Is there a gap in a qubit chain with the moves 0110 ↔ 1100 and 0111 ↔ 1011?

Each site of an infinite chain has the states |0⟩, |1⟩, and H = Σhᵢ, where hᵢ acts on 4 consecutive sites as P₁ + P₂ + 2P₃, with orthogonal projectors on
P₁: 3|0110⟩ − |1100⟩
P₂: |0111⟩ − |1011⟩
P₃: |1111⟩
Bound Δ, the infimum of the positive spectrum over all finite defects and domain walls between zero-energy states.

All bounds are rounded outwards (lower ones down, upper ones up). The percentage width comes from the printed bounds, as does the percentage after “at least”, which is rounded down.

The moves conserve the count N(1). Up to period 3, the repeating patterns on which no term acts are 0, 01 and 001.

Upper bounds. H maps a finite defect in such patterns only to other shapes and positions of it, and any positive level among these is at least Δ (z is the Bloch phase per step, tried at ±1). A search of hundreds of defects for low levels gave these examples:
- …000 11 000… only hops, in steps of 1. On it 10H = 10 − 3z − 3z⁻¹. At z = 1 this is 2/5.
- …000 111 000… reaches more than 1000 shapes. Keeping 3, 10, 40, 200, 1000 of them, always adding the narrowest neighbour (widths up to 5, 12, 42, 202, 1002), and minimizing ⟨H²⟩/⟨H⟩, which ignores zero modes, gives Δ ≤ 0.129, 0.101448, 0.101448, 0.101448, 0.101448, the last at z = 1.

On 5 sites, h₁+h₂ splits the strings on which it acts into connected classes:
00110 01100 11000: [[9,−3,0], [−3,10,−3], [0,−3,1]]/10, eigenvalues 0, 7/10, 13/10
00111 01011 (and 1 more with this spectrum): [[1,−1], [−1,1]]/2, eigenvalues 0, 1
01110 10110 11100: [[5,−5,0], [−5,14,−3], [0,−3,1]]/10, characteristic polynomial x(20x² − 40x + 11), eigenvalues 0, (10 − 3√5)/10, (10 + 3√5)/10
01111 10111 11011: [[5,−1,0], [−1,2,−1], [0,−1,1]]/2, characteristic polynomial 4x³ − 16x² + 15x − 2, eigenvalues 0.159, 1.18, 2.66
11110: 2
11111: 4

On 7 sites, h₁+h₂+h₃+h₄ has these lowest classes:
the 10 strings connected to 0001110: eigenvalues 0, 0.160, 0.305, 0.463, 0.638, …
0001111 0010111 0011011 0110011 1100011: [[25,−5,0,0,0], [−5,10,−5,0,0], [0,−5,14,−3,0], [0,0,−3,10,−3], [0,0,0,−3,1]]/10, characteristic polynomial 400x⁵ − 2400x⁴ + 4884x³ − 3936x² + 1045x − 2, eigenvalues 0.00193, 0.532, 1.04, 1.76, …
0011101 0101101 0111001 1001101 1011001 1110001: [[5,−5,0,0,0,0], [−5,14,−3,0,0,0], [0,−3,6,0,−5,0], [0,0,0,9,−3,0], [0,0,−5,−3,15,−3], [0,0,0,0,−3,1]]/10, characteristic polynomial x(2000x⁵ − 10000x⁴ + 17820x³ − 13640x² + 4360x − 459), eigenvalues 0, 0.208, 0.424, 0.843, 1.63, …
the 10 strings connected to 0011110: eigenvalues 0.245, 0.543, 0.700, 0.953, …
the 10 strings connected to 0011111: eigenvalues 0.0156, 0.0339, 0.521, 0.793, …
0111010 1011010 1110010: [[5,−5,0], [−5,14,−3], [0,−3,1]]/10, characteristic polynomial x(20x² − 40x + 11), eigenvalues 0, (10 − 3√5)/10, (10 + 3√5)/10

Lower bounds. Let εₘ be the least nonzero level of m consecutive terms with open ends. Terms more than 3 apart commute, so their products are ≥ 0, and ‖h‖ ≤ 2. Squaring the block and adding its translates, as Knabe did, then gives Δ ≥ (mεₘ − 3² × 2)/(m − 3), which no length below makes positive. More flexibly, a semidefinite program makes Σᵢⱼhᵢhⱼ/(m − |i − j|) − γΣhᵢ/m + Y⊗1 − 1⊗Y ≥ 0 on the block, where Y acts on the excited states of m − 1 terms, within each class of strings that they connect. Over all translates Y cancels and only distant products are missing, so H² ≥ γH and Δ ≥ γ.
m | largest matrix | εₘ ≥ | in the class of | unknowns in Y | γ | seconds
4 | 10 | 0.00192 | 0001111 | 63 | fails (≈ −0.52) | 0.06
5 | 20 | 0.000212 | 00001111 | 256 | 0.101447 | 0.3
6 | 35 | 0.00002 | 000001111 | – | not run | 0.04
7 | 70 | 0.000002 | 0000001111 | – | not run | 0.08
8 | 126 | 0.0000002 | 00000001111 | – | not run | 0.1
9 | 252 | 0.00000003 | 000000001111 | – | not run | 0.2

What mattered at m = 5. Each version of that inequality is limited by a worst block state (uncertified), whose products at distance 0, 1, … add up to about the best γ, in units of its energy. With Y = 0 it has 1, 49, 2, 22, 26% of its energy on successive terms, whereas Y forces equal shares.
version | % of its energy in the leading parts of h | products by distance | γ
Y = 0 | P₂: 50, P₁: 47, P₃: 3 | 1.034, −0.078, −0.642, −1.338, 0.014 | none
no products beyond distance 3 | P₁: 50, P₂: 48, P₃: 2 | 1.0177, −0.6618, −0.1712, −0.0863 | 0.0983
full | P₁: 52, P₂: 48 | 1.000, −0.700, −0.198, ≈0, ≈0 | 0.101447

So 0.101447 ≤ Δ ≤ 0.101448, a width of under 0.001% of the upper bound. The level ε₉ ≤ 0.00000004, with ≈0, ≈0, ≈0, ≈0, <1, 2, 19, 35, 44% of its energy on successive terms, lies at least 99% below Δ: the ends put it inside the bulk gap.